Weighted cluster bounds for the Hubbard model on the triangular lattice at n = 1

Spin-½ electrons move on an infinite two-dimensional lattice. The bond vectors, in the lattice basis, are (1,0), (0,1), (1,1). Each site has six bonds.

  H = −Σ_bonds t T_ij + Σ_sites U d_i,

with T_ij = Σ_σ (c†_iσ c_jσ + h.c.), n_i = n_i↑ + n_i↓ and d_i = n_i↑ n_i↓. Here t = 1 and U = 6. There is n = 1 electron per site, and e is the ground-state energy per site. How well do clusters of 2 to 8 sites, and stars, bound e from below?

Bounds are rounded outwards (lower ones down, upper ones up), and levels are rounded down unless marked “about”. Unless stated otherwise, gaps and percentages come from the printed numbers.

Single bonds. Sharing each site's terms equally among its bonds writes H as a sum of two-site operators h.
  3 per cell: h = −T_12 + (d_1 + d_2). Its covalent and even ionic singlets form [[0, −2], [−2, 1]]. With N = 0 to 4 electrons the lowest levels are 0, −1, 0.5 − 0.5√17 ≥ −1.5616, 0 and 2.
A bond holds N = 2 on average, and that level lies on the levels' lower convex hull, so e ≥ 3 × [−1.5616] = −4.6848.

Stars. Give each site its own terms, with μ = 3, and half of each of its bonds. Its neighbours then enter through a single orbital 2, with hopping ½√(Σt²).
  Σt² = 6 × 1², so h = −√1.5 T_12 + 6 d_1 − 3 n_1, with lowest levels 0, −1.5 − 0.5√15 ≥ −3.4365, −1.5 − 0.5√33 ≥ −4.3723, −1.5 − 0.5√15 ≥ −3.4365 and 0 for N = 0 to 4.
So e ≥ −4.3723 + 3 = −1.3723.

Upper bounds come from trial states. Uncorrelated sites, filled at random so as to minimize just the on-site terms, have energy 0. A Hartree–Fock state in a quadrupled cell (local spins up to 0.38, hardly any net spin) gives e ≤ −0.6521. Separate strips holding 5/6 of the bonds, in matrix-product states of bond dimension 120, give e ≤ −0.6532. A gap is the distance from a lower bound to −0.6532, relative to the energy 0.6532 gained over the uncorrelated sites.

Anderson's clusters. Averaging a ground state over the lattice's symmetries keeps its energy and gives equivalent terms equal means. So if a cluster operator h has the same total coefficient, for each type of term, as one cell of H − μ Σ n_i, then e − μ = ⟨h⟩, which is at least the lowest level λ of h over all sectors of particle number and Sᶻ. Each bound has its own best μ, and a cluster's means refer to a mixture of the lowest states of h with the right density. The table gives the lower bound on e when each total is shared equally, and when the shares are optimized. Sites are named by position, so 10 is the site at (1,0).
row | sites | shape | bonds | largest sector | equal weights | optimized | gap | seconds
(a) | 00 01 11 | triangle | 3 | 9 | −1.9096 | −1.9096 | 192% | <0.1
(b) | 00 01 10 11 | two triangles | 5 | 36 | −1.6583 | −1.5717 | 141% | <0.1
(c) | 00 01 02 11 12 | three triangles | 7 | 100 | −1.6232 | −1.4829 | 127% | 0.2
(d) | 00 01 02 11 12 22 | four triangles | 9 | 400 | −1.7199 | −1.4559 | 123% | 0.3
(e) | 00 01 10 11 12 21 | four triangles | 9 | 400 | −1.6145 | −1.4494 | 122% | 0.5
(f) | 00 01 10 11 12 21 22 | six triangles | 12 | 1225 | −1.3510 | −1.2689 | 94% | 0.8
(g) | 00 01 02 10 11 12 21 22 | seven triangles | 14 | 4900 | −1.3817 | −1.2210 | 87% | 8
With equal weights (d) and (g) each lose to some smaller cluster. Optimized, (f) with 7 sites beats every equal-weight row.

Number the sites as listed, from 1. Row (b) has bonds 12 13 14 24 34. Its optimized weights, at μ = 4.33, round to
  h = −2.23(T_12 + T_13 + T_24 + T_34)/4 − 0.77 T_14 + 4.88(d_1 + d_4)/2 + 1.12(d_2 + d_3)/2 − 3.49(n_1 + n_4)/2 − 0.84(n_2 + n_3)/2.
With 0, 1, 2, … electrons the lowest levels are about 0.00, −3.00, −5.40, −5.77, −5.904, −5.901, −5.28, −4.13, −2.66. The proved minimum gives e ≥ −5.9045 + 4.33 = −1.5745. A separate certificate, not shown, has less rounded coefficients, and its own minimum over all particle numbers gives −1.5717.

Row (d) has bonds 12 14 23 24 25 35 45 46 56. Its optimized weights, at μ = 3.34, round to
  h = −1.24(T_12 + T_14 + T_23 + T_35 + T_46 + T_56)/6 − 1.76(T_24 + T_25 + T_45)/3 + 1.09(d_1 + d_3 + d_6)/3 + 4.91(d_2 + d_4 + d_5)/3 − 0.25(n_1 + n_3 + n_6)/3 − 3.09(n_2 + n_4 + n_5)/3.
The levels are about 0.00, −2.28, −4.19, −4.45, −4.67, −4.777, −4.796, −4.59, −4.27, −3.76, −3.16, −1.92, −0.68. The proved minimum gives e ≥ −4.7959 + 3.34 = −1.4559.

Row (e) has bonds 12 13 14 24 25 34 36 45 46. Its optimized weights, at μ = 3.69, round to
  h = −0.61(T_12 + T_13)/2 − 0.59 T_14 − 0.88(T_24 + T_34)/2 − 0.33(T_25 + T_36)/2 − 0.59(T_45 + T_46)/2 + 1.13 d_1 + 1.73(d_2 + d_3)/2 + 2.42 d_4 + 0.72(d_5 + d_6)/2 − 0.67 n_1 − 1.11(n_2 + n_3)/2 − 1.59 n_4 − 0.32(n_5 + n_6)/2.
The levels are about 0.00, −2.29, −3.99, −4.53, −4.87, −5.091, −5.139, −5.01, −4.77, −4.24, −3.64, −2.81, −1.38. The proved minimum gives e ≥ −5.1395 + 3.69 = −1.4495. A separate certificate with less rounded coefficients gives −1.4494.

Row (f) has bonds 12 13 14 24 25 34 36 45 46 47 57 67. In its certificate, at μ = 4.23, h is the sum over rows of the coefficient times the average of the operators.
operators | equal share | mean at equal shares (uncertified) | optimized coefficient, rounded
T_ij, total −3:
  T_12, T_13, T_25, T_36, T_57, T_67 | 1/2 | 0.79 | −0.94
  T_14, T_24, T_34, T_45, T_46, T_47 | 1/2 | 0.73 | −2.06
d_i, total 6:
  d_1, d_2, d_3, d_5, d_6, d_7 | 6/7 | 0.16 | 3.41
  d_4 | 1/7 | 0.10 | 2.59
n_i, total −4.23:
  n_1, n_2, n_3, n_5, n_6, n_7 | 6/7 | 1.04 | −2.52
  n_4 | 1/7 | 0.78 | −1.71
The levels are about 0.00, −2.19, −3.60, −4.13, −4.67, −5.08, −5.462, −5.499, −5.495, −5.35, −5.14, −4.75, −4.32, −3.81, −2.46. The proved minimum gives e ≥ −5.4989 + 4.23 = −1.2689. Equal weights let ⟨n_1⟩ exceed ⟨n_4⟩ by 0.26, and the optimum brings both to about 1.00.

Reweighting (f) gains 0.0821, or 12% of its gap at equal weights. By the unrounded bounds of separate runs, reweighting only n_i gives 23% of that gain, only d_i gives 12% and only T_ij gives 11%. Reweighting all but n_i gives 14%, all but d_i gives 50% and all but T_ij gives 25%.

The gap 0.6157 of (f) splits among the terms of H by the difference of their uncertified means:
term | coefficient per site | mean in the bound | in the best trial state | part of the gap
T_ij | −3 | 0.72865 | 0.40533 | 0.970
d_i | 6 | 0.15285 | 0.09379 | −0.354

Result: −1.2210 ≤ e ≤ −0.6532, a gap of 87%. The lower bound comes from row (g), by a separate certificate that is not shown.